Bounds from concavity in the spinless t–V model on the triangular necklace at n = 1/2

Spinless fermions move on an infinite one-dimensional lattice with sites A, B and C in each cell. Each cell's bonds, with the far end's cell offset in brackets, are of three types:
  α (in triangles): A–B, A–C
  β (in triangles): B–C
  γ (backbone): A–A(1)
Coordination numbers are 4 for A, and 2 for B and C.

  H = Σ_bonds [−t T_ij + V q_i q_j],

with T_ij = c†_i c_j + h.c. and q_i = n_i − ½. Here t = 1 and V = 1.5. There are n = 1/2 fermions per site, or 3/2 per cell, and e is the ground-state energy per site. What do energy bounds at other values of V prove about w = ⟨∂H/∂V⟩ per site, in any ground state at V = 1.5?

Bounds on e and w are rounded outwards (lower ones down, upper ones up). Gaps come from the printed numbers.

Here w = (2/3)⟨q_i q_j on α bonds⟩ + (1/3)⟨q_i q_j on β bonds⟩ + (1/3)⟨q_i q_j on γ bonds⟩, averaged over equivalent terms. The ground state at V = 1.5 is a trial state at any other V, so e(V) ≤ e(1.5) + (V − 1.5)w. A lower bound at a larger V therefore limits w from below, and one at a smaller V from above.

Lower bounds come from Anderson's argument. In a symmetry-averaged state equivalent terms have equal means, so one cell of H − μ Σ q_i has the same mean as any cluster operator h with the same total coefficient for each type of term. That mean is at least the lowest level of h over all particle numbers. The equivalent sites are B ~ C. The coefficients are optimized on the sites A0 B0 C0 A1 B1 C1, and then on A0 B0 C0 A1 B1 C1 A2 B2 C2 A3 B3 C3 A4, in 2 s a point. Sites are named by position, so B1 is site B of cell 1. Upper bounds are from matrix-product states of bond dimension up to 56. The gap between the two is given relative to the energy that the upper bound gains over uncorrelated sites, filled at random. These have energy 0.

At V = 1.5, with sites numbered from 1 as listed, the coefficients on six sites, at μ = 0, round to
  h = −2(T_12 + T_13 + T_45 + T_46)/4 − (T_23 + T_56)/2 − T_14 + 3(q_1 q_2 + q_1 q_3 + q_4 q_5 + q_4 q_6)/4 + 1.5(q_2 q_3 + q_5 q_6)/2 + 1.5 q_1 q_4.
With 0, 1, 2, … fermions the lowest levels are about 1.50, −1.32, −2.68, −2.954, −2.16, −1.20, 1.50. The proved minimum gives e ≥ −2.9538/3 = −0.9846.

At V = 3, the coefficients on six sites, at μ = 0, round to
  h = −2(T_12 + T_13 + T_45 + T_46)/4 − (T_23 + T_56)/2 − T_14 + 6(q_1 q_2 + q_1 q_3 + q_4 q_5 + q_4 q_6)/4 + 3(q_2 q_3 + q_5 q_6)/2 + 3 q_1 q_4.
The levels are about 3.00, −1.22, −3.16, −3.658, −2.67, −1.16, 3.00. The proved minimum gives e ≥ −3.6584/3 ≥ −1.2195.

The table's other lower bounds, including all those on 13 sites, come from separate certificates that are not shown. Unless stated otherwise, what follows uses the better lower bound in each row.
V | lower bound, 6 sites | lower bound, 13 sites | upper bound | gap
0 | −0.7603 | −0.6721 | – | –
0.375 | −0.8149 | −0.7126 | – | –
0.75 | −0.8706 | −0.7542 | −0.7411 | 1.8%
1.125 | −0.9273 | −0.7971 | – | –
1.5 | −0.9846 | −0.8411 | −0.8259 | 1.8%
2.25 | −1.1012 | −0.9327 | – | –
3 | −1.2195 | −1.0286 | −1.0092 | 1.9%
4.5 | −1.4597 | −1.2329 | – | –
6 | −1.7029 | −1.4508 | – | –

The chords from V = 1.5 are:
  to 0: w ≤ (−0.8259 + 0.6721)/1.5 ≤ −0.102
  to 0.375: w ≤ (−0.8259 + 0.7126)/1.125 ≤ −0.100
  to 0.75: w ≤ (−0.8259 + 0.7542)/0.75 ≤ −0.095
  to 1.125: w ≤ (−0.8259 + 0.7971)/0.375 ≤ −0.076
  to 2.25: w ≥ (−0.9327 + 0.8259)/0.75 ≥ −0.143
  to 3: w ≥ (−1.0286 + 0.8259)/1.5 ≥ −0.136
  to 4.5: w ≥ (−1.2329 + 0.8259)/3 ≥ −0.136
  to 6: w ≥ (−1.4508 + 0.8259)/4.5 ≥ −0.139
So −0.136 ≤ w ≤ −0.102, from V = 3 and 0. The trial state has −0.116 (uncertified). With six sites the range is −0.195 to −0.043. The short chord to 2.25 is not the best, and over so small a step the gap 0.0152 amounts to 0.020 in w.

At V = 0.75 the best chords go to 2.25 and 0: w ≥ (−0.9327 + 0.7411)/1.5 ≥ −0.128 and w ≤ (−0.7411 + 0.6721)/0.75 ≤ −0.092, against −0.110 in the trial state.
At V = 3 the best chords go to 6 and 0.75: w ≥ (−1.4508 + 1.0092)/3 ≥ −0.148 and w ≤ (−1.0092 + 0.7542)/2.25 ≤ −0.113, against −0.129 in the trial state.
These two ranges overlap, so they do not prove that w changes at all. Concavity also fills in the table: e(1.875) is at least the average of −0.8411 and −0.9327, so at least −0.8869, and at most −0.8259 + 0.375 × (−0.102) ≤ −0.8641.